One qubit and two modes with transverse coupling

With Pauli matrices X, Y, Z and untruncated oscillators a and b, in units of a's quantum,
H = 0.5Z + a†a + 2b†b + X(a + a†) + 0.5X(b + b†).
Bound the ground energy E from below, by sums of squares and by constraints on the ground state's moments.

Bounds are rounded outwards (lower ones down, upper ones up). Gaps and percentages come from the printed numbers, unless stated otherwise.

H is real and commutes with Z(−1)^(a†a + b†b). A Ritz state with up to 12 quanta gives E ≤ −1.2579235, which is S ≈ 0.758 below the uncoupled level at −0.500. Dropping the squares A†A with A = X + a and 2A†A with A = 0.25X + b leaves −1.125 + 0.5Z, so E ≥ −1.6250, a gap of 0.48 S.

Any other squares A†A may be dropped too, if what remains acts on the qubit alone. Letting A combine a, a†, b, b† and qubit operators of the same symmetry gives −1.3596, closing 72% of that gap. Further terms in A, the best pair first:
Za and Za†: −1.2912, 91% closed (in their place, the pair with Zb would reach about −1.3473).
Zb and Zb†: −1.2891, 92% closed.

Pruned and rounded, such a certificate is H = R + Σ Qᵢⱼvᵢ†vⱼ, with Q positive semidefinite and given by its lower triangle:
v = (X, iY, a, a†, b, Za, Za†),
Q = [0.681; −0.282, 0.557; 0.435, −0.065, 0.467; 0.065, −0.065, 0, 0.033; 0.5, 0, 0, 0, 2; −0.065, 0.435, 0.032, 0, 0, 0.467; −0.065, 0.065, 0, −0.032, 0, 0, 0.033].
Expanding reproduces H's terms with oscillators, here up to adjoints:
Xa: 0.435 + 0.065 + 0.435 + 0.065 = 1
Xb: 0.5
a†a: 0.467 + 0.033 + 0.467 + 0.033 = 1
b†b: 2
iYa: 0.065 − 0.065 + 0.065 − 0.065 = 0
Za†a: 2·0.032 − 2·0.032 = 0
What remains is R = −1.304, so E ≥ −1.304. This short version closes 87% of the first gap.

Allowing every A that is linear in the oscillators is the same as minimizing ⟨H⟩ over moments of degree 2 with all ⟨A†A⟩ ≥ 0, and gives −1.2891. An eigenstate also has ⟨[H, O]⟩ = 0, which that optimum violates. Of the most violated cases, these four gain most, with shares from unrounded bounds:
[H, Xa] = −1 − Xa + iYa has the mean 0.084. Imposed alone, it closes 21% of what is left.
[H, iYa] = −Z + Xa − iYa − 2(Za² + Za†a) − Zab − Zb†a has the mean 0.084. Imposed alone, it closes under 1% of what is left.
[H, Xb] = −0.5 − 2Xb + iYb has the mean 0.022. Imposed alone, it closes under 1% of what is left.
[H, iYb] = −0.5Z + Xb − 2iYb − 2(Zab + Za†b) − Zb² − Zb†b has the mean 0.022. Imposed alone, it closes under 1% of what is left.
A ground state has ⟨O†[H, O]⟩ ≥ 0 as well, since O cannot lower its energy. The cases that limit the fourth moments are
O = a²: ⟨2Xa†²a + 2a†²a²⟩ ≤ 0.
O = ab: ⟨0.5Xa†b†a + Xa†b†b + 3a†b†ab⟩ ≤ 0.
O = b²: ⟨Xb†²b + 4b†²b²⟩ ≤ 0.

In the table O runs over the products whose commutator fits the degree, and ⟨Oᵢ†[H, Oⱼ]⟩ is a positive matrix.
constraints | moments | lower bound | gap/S | time
degree 2: squares | 17 | −1.2891 | 0.041 | 10 ms
and [H, O] | 17 | −1.2746 | 0.022 | 10 ms
and O†[H, O] | 17 | −1.2746 | 0.022 | 20 ms
degree 4: squares alone | 75 | −1.2891 | 0.041 | 30 ms
and O†[H, O] for O = a², ab, b² | 75 | −1.2608 | 0.0038 | 20 ms
and [H, O] | 75 | −1.2592 | 0.0017 | 30 ms
and O†[H, O] | 75 | −1.2579256* | 2.8e-6 | 80 ms
*Proved, but the solver was too inaccurate to tell whether these constraints give more.
Squares of degree 4 alone gain nothing, as their quartic terms cannot cancel. The solver's residuals are bounded with the ground state's ‖aᵏψ‖ ≤ 1 and ‖bᵏψ‖ ≤ 0.25ᵏ, which follow from taking those powers for O. Maximizing ⟨H⟩ under the last row's constraints gives E ≤ −1.2579219 with no trial state.

With ⟨H⟩ held below the Ritz bound, the sixth row encloses these moments of the equal mixture of ground states:
moment | first row's optimum (uncertified) | proved
⟨Z⟩ | −0.431 | [−0.416, −0.408]
⟨Xa⟩ | −0.866 | [−0.824, −0.818]
⟨Xb⟩ | −0.229 | [−0.2218, −0.2209]
⟨a²⟩ | 0.866 | [0.818, 0.824]
⟨a†a⟩ | 0.780 | [0.706, 0.714]
⟨b†b⟩ | 0.054 | [0.0503, 0.0510]